Extinction rate of a population with infection, drift and gap filling

Each site of an infinite chain is empty (0) or holds a particle (1). Strings of adjacent sites change as follows:
1 → 0 at rate 1
10 → 11 and 01 → 11 at rate 0.5 each
01 → 10 at rate 0.25
101 → 111 at rate 1.5
Bound the gap α above the empty state: the supremum of the rates at which the mean particle number decays exponentially from every finite start.

Bounds are rounded outwards (lower ones down, upper ones up). The percentage width comes from the printed bounds.

Let [w] count the occurrences of a pattern w, with * for any site, and let a prime denote the expected rate of change. Empty sites can be eliminated, as in [10] = [1] − [11]. Then
[1]′ = −[11] + 1.5[1*1] − 1.5[111]
[11]′ = [1] − 3.25[11] + 4.25[1*1] − 4[111]
[1*1]′ = 1.25[11] − 2.5[1*1] − [111] + 1.25[1**1] + 0.75[1*11] + 1.25[11*1] − 3[1111]

Lower bounds. These equations need not close. It is enough to find a combination F, at least a multiple of the particle number, with F′ ≤ −γF in every finite configuration; then α ≥ γ.
- F = [1] has F′ = −[11] + 1.5[1*1] − 1.5[111]. On the configurations 1, 11, 101, 111, 1001, 1011, 1101, 1111, −F′/F is 0, 0.50, −0.75, 0.67, 0, −0.17, −0.17, 0.75. In general −F′ + 1.5F = 2.5[11] + 1.5[001] ≥ 0, which does not show decay.
- F = 20[1] − 7[11] = 13[1] + 7[01] has F′ = −7[1] + 2.75[11] + 0.25[1*1] − 2[111]. On the configurations 1, 11, 101, 111, 1001, 1011, 1101, 1111, −F′/F is 0.35, 0.34, 0.34, 0.38, 0.35, 0.34, 0.34, 0.39. In general −F′ − 0.33F = 0.055[1] + 0.25[001] + 0.095[010] + 1.655[111] ≥ 0, so α ≥ 0.33.
- F = 50[1] − 18[11] − [1*1] = 31[1] + 18[01] + [001] + [011] has F′ = −18[1] + 7.25[11] + [1*1] − 2[111] − 1.25[1**1] − 0.75[1*11] − 1.25[11*1] + 3[1111]. On the configurations 1, 11, 101, 111, 1001, 1011, 1101, 1111, −F′/F is 0.36, 0.35, 0.35, 0.36, 0.37, 0.36, 0.37, 0.36. In general −F′ − 0.34F = 0.34[1] + 0.19[11] + 0.68[111] + 0.66[0010] + 1.25[1001] + 1.34[1011] + 2.5[1101] + 0.25[1111] ≥ 0, so α ≥ 0.34.

Upper bounds. Ending the process once its particles span more than 3 sites only speeds the decay. The shapes 1, 11, 101, 111 then have the generator G = [[−2,1,0,0], [2,−3.25,0.25,1], [2,0.25,−6,2.5], [0,2,1,−4.25]]. The vector f = (41, 52, 37, 40) has −Gf = (30, 37.75, 27, 29) ≤ 0.732f, so α ≤ 0.732. Widths 2, 4, 6, 9, 12 with f optimized give 1.08, 0.565, 0.430, 0.376, 0.3637 (the last in 4 s).

An F with F′ ≥ −γF likewise gives α ≤ γ. Linear programs over the patterns up to each length, verified in integers, give:
length | α ≥ | α ≤ | seconds
1 | fails (≈ −1.5) | 1.00 | 0.2
2 | 0.339 | 0.423 | 0.2
3 | 0.3560 | 0.390 | 0.2
4 | 0.3591 | 0.377 | 0.3
5 | 0.3599 | 0.3692 | 0.3
6 | 0.3602 | 0.3654 | 0.7
8 | 0.3603 | 0.3621 | 13

So 0.3603 ≤ α ≤ 0.3621, a width of 0.50% of the upper bound. Of the lengths tried, 2 is the first to prove exponential extinction.